4-state Potts model on the hcp lattice, with J₁, J₁′, J₂, J₃ and J₄′

The infinite hcp lattice consists of the integer points (x, y, z) with x − y ≡ 0 mod 3 for even z and x − y ≡ 1 mod 3 for odd z, with metric R² = x² + xy + y² + 2z². Each site has one of 4 colours s, and H = Σ J δ(sᵢ, sⱼ), counting each pair once, with couplings labelled by symmetry class.

class | R² | example | pairs per site
1 | 3 | (0,0,0) to (1,1,0), Δz = 0 | 3
1′ | 3 | (0,0,0) to (1,0,1), Δz = ±1 | 3
2 | 6 | (0,0,0) to (0,2,1) | 3
3 | 8 | (0,0,0) to (0,0,2) | 1
4′ | 9 | (0,0,0) to (3,0,0), Δz = 0 | 3

Bound the ground-state energy per site, E₀, for (J₁, J₁′, J₂, J₃, J₄′) = (20, 17, 4, 3, 1), (8, 9, 5, 2, 4) and (4, −4, −2, 1, 1).

With spatial averages P = ⟨δ(sᵢ, sⱼ)⟩, the energy per site is E = 3J₁P₁ + 3J₁′P₁′ + 3J₂P₂ + J₃P₃ + 3J₄′P₄′. An inequality that holds in every state of a small cluster can be averaged over all the cluster's symmetry images. That makes it a linear constraint on these moments in any configuration, periodic or not. Below, a, b, c, … are the values on a cluster's sites, in order, and brackets give the classes of their pairs. Each step adds a constraint that the last optimum violates, and minimizes E again. The steps were picked from a wider search, with the final certificate known.

For (20, 17, 4, 3, 1), E = 60P₁ + 51P₁′ + 12P₂ + 3P₃ + 3P₄′. Term by term, E ≥ 0 at the moments (P₁, P₁′, P₂, P₃, P₄′) = (0, 0, 0, 0, 0).
On the 5-site cluster a (0,0,0), b (1,1,0), c (−1,2,0), d (1,0,1), e (0,2,1) [ab, ac, bc, de in class 1; ad, bd, be, ce in 1′; ae, cd in 2], unit weights give ⟨Σ N²⟩ = 5 + 8P₁ + 8P₁′ + 4P₂ ≥ 4+1+1+1, or L₁ = −1 + 4P₁ + 4P₁′ + 2P₂ ≥ 0. Here N is the total weight of the sites of one colour, and 4 integers with a given sum have the least Σ N² when as equal as possible. It was −1 at the last optimum; now linear programming gives E ≥ 6 at (0, 0, 1/2, 0, 0).
On the triangular bipyramid a (1,0,−1), b (2,−1,0), c (0,0,0), d (1,1,0), e (1,0,1) [bc, bd, cd in 1; ab, ac, ad, be, ce, de in 1′; ae in 3], unit weights give ⟨Σ N²⟩ = 5 + 6P₁ + 12P₁′ + 2P₃ ≥ 4+1+1+1, or L₂ = −1 + 3P₁ + 6P₁′ + P₃ ≥ 0. It was −1; now E ≥ 9 at (0, 0, 1/2, 1, 0).
On a (2,−1,0), b (0,0,0), c (3,0,0), d (1,1,0), e (1,0,1) [ab, ac, ad, bd, cd in 1; ae, be, de in 1′; ce in 2; bc in 4′], unit weights give ⟨Σ N²⟩ = 5 + 10P₁ + 6P₁′ + 2P₂ + 2P₄′ ≥ 4+1+1+1, or L₃ = −1 + 5P₁ + 3P₁′ + P₂ + P₄′ ≥ 0. It was −1/2; now E ≥ 21/2 at (0, 0, 1/2, 1, 1/2).
On the regular octahedron a (0,0,0), b (1,1,0), c (−1,2,0), d (1,0,1), e (−1,1,1), f (0,2,1) [ab, ac, bc, de, df, ef in 1; ad, ae, bd, bf, ce, cf in 1′; af, be, cd in 2], unit weights give ⟨Σ N²⟩ = 6 + 12P₁ + 12P₁′ + 6P₂ ≥ 4+4+1+1, or L₄ = −2 + 6P₁ + 6P₁′ + 3P₂ ≥ 0. It was −1/2; now E ≥ 12 at (0, 0, 2/3, 1, 1/3).
The certificate is E − 12 = 3L₂ + 3L₃ + 3L₄ + 18P₁ + 6P₁′, in which no term is negative. From above, a search of periodic cells suggests colour 1 where y + 2z ≡ 0 mod 4; colour 2 for 1; colour 3 for 2; otherwise colour 4 (8-site cell). Per cell 0 of 24, 0 of 24, 16 of 24, 8 of 8 and 8 of 24 pairs are alike, which matches the optimum, so E₀ = 12.
Relative to the ordering energy (a uniformly random configuration’s energy minus this one’s), 129/4 − 12 = 81/4, the gap went 59%, 30%, 15%, 7.4%, 0, and dropping one constraint reopens it to 15% (L₂), 4.9% (L₃) or 7.4% (L₄). For general couplings the multipliers are J₃ on L₂, 3J₄′ on L₃, J₂ − J₄′ on L₄, 3J₁ − 6J₂ − 3J₃ − 9J₄′ on P₁ and 3J₁′ − 6J₂ − 6J₃ − 3J₄′ on P₁′. Varying J₄′ alone, the proof holds for 0 ≤ J₄′ ≤ 3.

For (8, 9, 5, 2, 4), E = 24P₁ + 27P₁′ + 15P₂ + 2P₃ + 12P₄′. With L₁ to L₄, E ≥ 8 at (1/3, 0, 0, 0, 0).
On a (1,0,−1), b (0,0,0), c (3,0,0), d (1,1,0), e (1,0,1) [bd, cd in 1; ab, ad, be, de in 1′; ac, ce in 2; ae in 3; bc in 4′], unit weights give ⟨Σ N²⟩ = 5 + 4P₁ + 8P₁′ + 4P₂ + 2P₃ + 2P₄′ ≥ 4+1+1+1, or L₅ = −1 + 2P₁ + 4P₁′ + 2P₂ + P₃ + P₄′ ≥ 0. It was −1/3; now E ≥ 17/2 at (1/6, 1/6, 0, 0, 0).
On a (1,0,−1), b (2,−1,0), c (0,0,0), d (3,0,0), e (1,1,0), f (1,0,1) [bc, bd, be, ce, de in 1; ab, ac, ae, bf, cf, ef in 1′; ad, df in 2; af in 3; cd in 4′], unit weights give ⟨Σ N²⟩ = 6 + 10P₁ + 12P₁′ + 4P₂ + 2P₃ + 2P₄′ ≥ 4+4+1+1, or L₆ = −2 + 5P₁ + 6P₁′ + 2P₂ + P₃ + P₄′ ≥ 0. It was −1/6; now E ≥ 26/3 at (1/3, 0, 0, 1/3, 0).
On a cluster of 10 sites, optimized weights (not listed), checked on all 4¹⁰ states, give L₇ = −20 + 42P₁ + 60P₁′ + 42P₂ + 11P₃ + 36P₄′ ≥ 0. It was −7/3; now E ≥ 9 at (0, 1/3, 0, 0, 0).
The certificate is E − 9 = (27/10)L₄ + (3/10)L₆ + (3/20)L₇ + (1/20)P₃ + (63/10)P₄′. Take colour 1 at (0,0,0), (1,0,1); colour 2 at (3,0,0), (0,2,3); colour 3 at (0,0,2), (1,0,3); otherwise colour 4, with periods (1,1,2), (1,1,−2), (−2,4,0) (8-site cell). Per cell 0 of 24, 8 of 24, 0 of 24, 0 of 8 and 0 of 24 pairs are alike, which matches the optimum, so E₀ = 9.
Relative to the ordering energy, 20 − 9 = 11, the gap went 9.1%, 4.5%, 3.0%, 0, and dropping one constraint reopens it to 12% (L₄), 0.91% (L₆) or 3.0% (L₇). The simpler choice of colour 1 where x − y − 3z ≡ 0, 1 mod 9; colour 2 for 3, 4; otherwise colour 3 (6-site cell) has moments (1/3, 1/6, 1/2, 0, 0), so the certificate's nonzero terms are L₄ = 5/2, L₆ = 5/3 and L₇ = 25, and it lies (27/10)·(5/2) + (3/10)·(5/3) + (3/20)·25 = 11 above the lower bound.

For (4, −4, −2, 1, 1), E = 12P₁ − 12P₁′ − 6P₂ + P₃ + 3P₄′. With L₁ to L₇, E ≥ −18 at (0, 1, 1, 0, 0).
On (0,0,0), (1,1,0), (1,0,1) [ab in 1; ac, bc in 1′], weights 1, 1, −1 give ⟨Σ N²⟩ = 3 + 2P₁ − 4P₁′ ≥ 1, or L₈ = 1 + P₁ − 2P₁′ ≥ 0. It was −1; now E ≥ −12 at (0, 1/2, 1, 0, 0).
On (0,0,0), (1,1,0), (0,2,1) [ab in 1; bc in 1′; ac in 2], weights 1, 1, −1 give ⟨Σ N²⟩ = 3 + 2P₁ − 2P₁′ − 2P₂ ≥ 1, or L₉ = 1 + P₁ − P₁′ − P₂ ≥ 0. It was −1/2; now E ≥ −9 at (0, 1/2, 1/2, 0, 0).
On the sites of L₆, weights −1, 1, 1, 1, 1, −1 give ⟨Σ N²⟩ = 6 + 10P₁ − 12P₁′ − 4P₂ + 2P₃ + 2P₄′ ≥ 1+1, or L₁₀ = 2 + 5P₁ − 6P₁′ − 2P₂ + P₃ + P₄′ ≥ 0. It was −2; now E ≥ −13/2 at (0, 1/4, 3/4, 1, 0).
On a (1,0,−1), b (2,−1,0), c (0,0,0), d (3,0,0), e (1,1,0), f (−1,2,0), g (1,0,1), with [ab] for δ(a, b), add these lines, whose means follow the arrows:
  4([bc] + [be] + [ce] + [de] + [ef]) + 2([bd] + [cf]) → 24P₁
  −4([ab] + [ac] + [ae] + [bg] + [cg] + [eg]) → −24P₁′
  −3([ad] + [af] + [dg] + [fg]) → −12P₂
  2[ag] → 2P₃
  6([bf] + [cd]) → 12P₄′
Over 4⁷ states the least sum is −10, so L₁₁ = 5 + 12P₁ − 12P₁′ − 6P₂ + P₃ + 6P₄′ ≥ 0. It was −3/2; now E ≥ −6 at (0, 1/3, 2/3, 1, 1/3).
On a (0,0,0), b (1,1,0), c (−1,2,0), d (0,−1,1), e (1,0,1), f (−1,1,1), g (0,2,1), k (0,0,2), l (1,1,2), m (−1,2,2), add:
  2([ab] + [ac] + [de] + [df] + [ef] + [eg] + [fg] + [kl] + [km]) + [bc] + [lm] → 20P₁
  −([be] + [bg] + [cf] + [cg] + [el] + [fm] + [gl] + [gm]) − 2([ad] + [ae] + [af] + [dk] + [ek] + [fk]) → −20P₁′
  −([bf] + [ce] + [em] + [fl]) − 3([ag] + [gk]) → −10P₂
  [ak] → P₃
  4[dg] → 4P₄′
Over 4¹⁰ states the least sum is −9, so L₁₂ = 9 + 20P₁ − 20P₁′ − 10P₂ + P₃ + 4P₄′ ≥ 0. It was −2; now E ≥ −16/3 at (1/18, 5/36, 7/9, 0, 1/9).
On (0,0,0), (0,2,1), (0,0,2) [ab, bc in 2; ac in 3], weights 1, −1, 1 give ⟨Σ N²⟩ = 3 − 4P₂ + 2P₃ ≥ 1, or L₁₃ = 1 − 2P₂ + P₃ ≥ 0. It was −5/9; now E ≥ −58/11 at (0, 2/11, 13/22, 2/11, 1/11).
On a (0,0,0), b (1,1,0), c (−1,2,0), d (0,3,0), e (1,0,1), f (0,2,1) [ab, ac, bc, bd, cd, ef in 1; ae, be, bf, cf, df in 1′; af, ce in 2; de in a further class 4, with R² = 9; ad in 4′], weights 1, 1, 1, 1, −1, −1 give ⟨Σ N²⟩ = 6 + 12P₁ − 10P₁′ − 4P₂ + 2P₄′ − 2P₄ ≥ 1+1, or 2 + 6P₁ − 5P₁′ − 2P₂ + P₄′ − P₄ ≥ 0. On a (2,1,−1), b (0,0,0), c (1,1,0), d (−1,2,0), e (1,0,1), f (0,2,1) [bc, bd, cd, ef in 1; ac, be, ce, cf, df in 1′; bf, de in 2; ab, ad in 4; ae, af in a further class 5, with R² = 11], weights 1, 1, 1, 1, −1, −1 give ⟨Σ N²⟩ = 6 + 8P₁ − 6P₁′ − 4P₂ + 4P₄ − 4P₅ ≥ 1+1, or 2 + 4P₁ − 3P₁′ − 2P₂ + 2P₄ − 2P₅ ≥ 0. On a (0,0,0), b (1,1,0), c (−1,1,1), d (0,2,1), e (0,0,2), f (1,1,2) [ab, cd, ef in 1; ac, bd, ce, df in 1′; ad, bc, cf, de in 2; ae, bf in 3; af, be in 5], weights 1, 1, −1, −1, 1, 1 give ⟨Σ N²⟩ = 6 + 6P₁ − 8P₁′ − 8P₂ + 4P₃ + 4P₅ ≥ 1+1, or 2 + 3P₁ − 4P₁′ − 4P₂ + 2P₃ + 2P₅ ≥ 0. Adding these three with weights 2, 1 and 1 cancels P₄ and P₅ and leaves L₁₄ = 8 + 19P₁ − 17P₁′ − 10P₂ + 2P₃ + 2P₄′ ≥ 0. It was −5/11; now E ≥ −47/9 at (5/27, 1/3, 2/3, 1/3, 2/27).
On a (1,0,−1), b (1,−2,0), c (2,−1,0), d (0,0,0), e (3,0,0), f (1,1,0), g (−1,2,0), k (1,0,1), add:
  6([cd] + [cf] + [df]) + 2([bc] + [bd] + [ce] + [dg] + [ef] + [fg]) → 30P₁
  −6([ac] + [ad] + [af] + [ck] + [dk] + [fk]) → −36P₁′
  −3([ab] + [ae] + [ag] + [bk] + [ek] + [gk]) → −18P₂
  5[ak] → 5P₃
  6([bf] + [cg] + [de]) → 18P₄′
Over 4⁸ states the least sum is −15, so L₁₅ = 15 + 30P₁ − 36P₁′ − 18P₂ + 5P₃ + 18P₄′ ≥ 0. It was −4/9; now E ≥ −120/23 at (8/69, 7/23, 27/46, 8/23, 5/69).
The certificate is E + 120/23 = (9/46)L₁₀ + (9/46)L₁₁ + (27/92)L₁₂ + (3/23)L₁₄ + (1/92)L₁₅. Take colour 1 at (0,0,0), (0,2,1); colour 2 at (1,1,0), (1,3,1); colour 3 at (3,0,0), (1,0,1); otherwise colour 4, with periods (0,0,2), (2,2,0), (−2,4,0) (8-site cell). Per cell 0 of 24, 0 of 24, 24 of 24, 8 of 8 and 0 of 24 pairs are alike, and the moments are (0, 0, 1, 1, 0), so −120/23 ≤ E₀ ≤ −5. The gap, (9/46)·1 + (1/92)·2 = 5/23, comes from L₁₀ = 1 and L₁₅ = 2. The search did not close it.
Relative to the ordering energy, −1/2 + 5 = 9/2, the gap went 289%, 156%, 89%, 33%, 22%, 7.4%, 6.1%, 4.9%, 4.8%, and dropping one constraint widens it to 7.4% (L₁₀), 5.8% (L₁₁), 12% (L₁₂), 6.1% (L₁₄) or 4.9% (L₁₅). The simpler choice of colour 1 where 2x − z ≡ 0, 1 mod 6; colour 2 for 2, 5; otherwise colour 3 (6-site cell) has moments (0, 1/3, 1/3, 0, 1), so the certificate's nonzero terms are L₁₀ = 1/3, L₁₁ = 5, L₁₂ = 3, L₁₄ = 1 and L₁₅ = 15, and it lies (9/46)·(1/3) + (9/46)·5 + (27/92)·3 + (3/23)·1 + (1/92)·15 = 51/23 above the lower bound.

The searches whose results were kept took 2 s.